Sobolev-type inequalities for a cubic potential on the line

(a) A particle on the line has H = −d²/dx² + V with V = 2|x|³ + x²/2 + 2|x| (ħ²/2m = 1). E₀ is its lowest energy. Bound E₀ from below by integrals over the classically allowed region.
(b) E₀ is its lowest energy among odd states. The rest is as in (a).

Bounds are rounded outwards (lower ones down, upper ones up), and integrals are rounded up. Gaps and percentages come from the rounded numbers as printed.

(a) The ground state has no node, so work among even states. By symmetry all formulas are written for x > 0.

On the line, a well −v binds with energy at most κ², where κ^(2p − 1) = Cₚ∫vᵖ, C₁ = 1/2, C₂ = 3/16 and C₃ = 5/36 (Keller's sharp form of Sobolev's inequality). V increases, so with μ = V(R) it is at least μ − v, where v = μ − V on |x| < R and 0 elsewhere.

With x = Rs, μ − V = a(1 − s³) + b(1 − s²) + k(1 − s), where a = 2R³, b = R²/2 and k = 2R. With Iₚ = ∫vᵖ over (0, R), E₀ ≥ μ − (2CₚIₚ)^(2/(2p − 1)).

I₁ = R(3a/4 + 2b/3 + k/2) = 3R⁴/2 + R³/3 + R². At R = 0.6, with each term rounded up, that is at most 0.1944 + 0.072 + 0.36 = 0.6264, so E₀ ≥ 2·0.6³ + (1/2)·0.6² + 2·0.6 − (0.6264)² > 1.4196.

I₂ = R(9a²/14 + 7ab/6 + 9ak/10 + 8b²/15 + 5bk/6 + k²/3) = 18R⁷/7 + 7R⁶/6 + 56R⁵/15 + 5R⁴/6 + 4R³/3. At R = 1, with each term rounded up, that is at most 2.572 + 1.167 + 3.734 + 0.834 + 1.334 = 9.641, so E₀ ≥ 2 + 1/2 + 2 − ((3/8)·9.641)^(2/3) > 2.1443.

I₃ = R(81a³/140 + 67a²b/42 + 351a²k/280 + 59ab²/40 + 82abk/35 + 19ak²/20 + 16b³/35 + 11b²k/10 + 9bk²/10 + k³/4) = 162R¹⁰/35 + 67R⁹/21 + 6029R⁸/560 + 166R⁷/35 + 163R⁶/20 + 9R⁵/5 + 2R⁴. At R = 1.3, with each term rounded up, that is at most 63.9 + 33.9 + 87.9 + 29.8 + 39.4 + 6.7 + 5.8 = 267.4, so E₀ ≥ 2·1.3³ + (1/2)·1.3² + 2·1.3 − ((5/18)·267.4)^(2/5) > 2.2369.

Upper bound. The mean energy of any trial state is at least E₀. The state ψ = e^(−a²x²/2) has ⟨xⁿ⁺²⟩/⟨xⁿ⟩ = (n + 1)/(2a²) and ⟨x⟩ = 1/(√π·a), and kinetic energy a²/2. So ⟨H⟩ = a²/2 + 2/(√π·a³) + 1/(4a²) + 2/(√π·a), which has a minimum near a = 1.45, and a = 23/16 gives E₀ ≤ 529/512 + 8192/(12167√π) + 64/529 + 32/(23√π) < 2.3191.

So 2.2369 ≤ E₀ ≤ 2.3191, a gap of 3.5% of the zero-point energy. Numerically (uncertified) E₀ ≈ 2.31801. On the same scale the lower bounds 1.4196, 2.1443 and 2.2369 miss it by 39%, 7.5% and 3.5%, and the upper by 0.047%.

(b) Writing ψ = xf(|x|) makes f a radial function in 3 dimensions, with ∇²f = f″ + 2f′/x and weight x². Below, x stands for |x|.

In the variable ln x, H ≥ μ says that the well x²(μ − V) binds with κ ≤ 1/2. V increases, so for μ = V(R) it is enough that Cₚ∫x^(2p − 1)(μ − V)ᵖ dx over (0, R) is at most (1/2)^(2p − 1).

With x = Rs, μ − V = a(1 − s³) + b(1 − s²) + k(1 − s), where a = 2R³, b = R²/2 and k = 2R. Let Iₚ = ∫x^(2p − 1)(μ − V)ᵖ over (0, R).

I₁ = R²(3a/10 + b/4 + k/6) = 3R⁵/5 + R⁴/8 + R³/3. At R = 0.98, with each term rounded up, that is at most 0.5424 + 0.1153 + 0.3138 = 0.9715, within the allowed 1, so E₀ ≥ 2·0.98³ + (1/2)·0.98² + 2·0.98 > 4.322.

I₂ = R⁴(9a²/140 + 13ab/126 + 9ak/140 + b²/24 + 11bk/210 + k²/60) = 9R¹⁰/35 + 13R⁹/126 + 899R⁸/3360 + 11R⁷/210 + R⁶/15. At R = 0.98, with each term rounded up, that is at most 0.2102 + 0.0861 + 0.2277 + 0.0455 + 0.0591 = 0.6286, within the allowed 2/3, so E₀ ≥ 2·0.98³ + (1/2)·0.98² + 2·0.98 > 4.322.

I₃ = R⁶(a³/60 + 73a²b/1848 + 131a²k/5460 + 269ab²/8580 + 59abk/1540 + 109ak²/9240 + b³/120 + 71b²k/4620 + bk²/105 + k³/504) = 2R¹⁵/15 + 73R¹⁴/924 + 8313R¹³/40040 + 5741R¹²/73920 + 943R¹¹/9240 + 2R¹⁰/105 + R⁹/63. At R = 0.9, with each term rounded up, that is at most 0.0275 + 0.0181 + 0.0528 + 0.022 + 0.0321 + 0.0067 + 0.0062 = 0.1654, within the allowed 9/40, so E₀ ≥ 2·0.9³ + (1/2)·0.9² + 2·0.9 = 3663/1000 = 3.663.

Upper bound. The state f = e^(−a²x²/2) has ⟨xⁿ⁺²⟩/⟨xⁿ⟩ = (n + 3)/(2a²) and ⟨x⟩ = 2/(√π·a), and kinetic energy 3a²/2. So ⟨H⟩ = 3a²/2 + 8/(√π·a³) + 3/(4a²) + 4/(√π·a), which has a minimum near a = 1.47, and a = 3/2 gives E₀ ≤ 27/8 + 64/(27√π) + 1/3 + 8/(3√π) < 6.551.

So 4.322 ≤ E₀ ≤ 6.551, a gap of 34% of the height above the bottom of the well. Numerically (uncertified) E₀ ≈ 6.5413. On the same scale the lower bounds 4.322, 4.322 and 3.663 miss it by 34%, 34% and 44%, and the upper by 0.15%.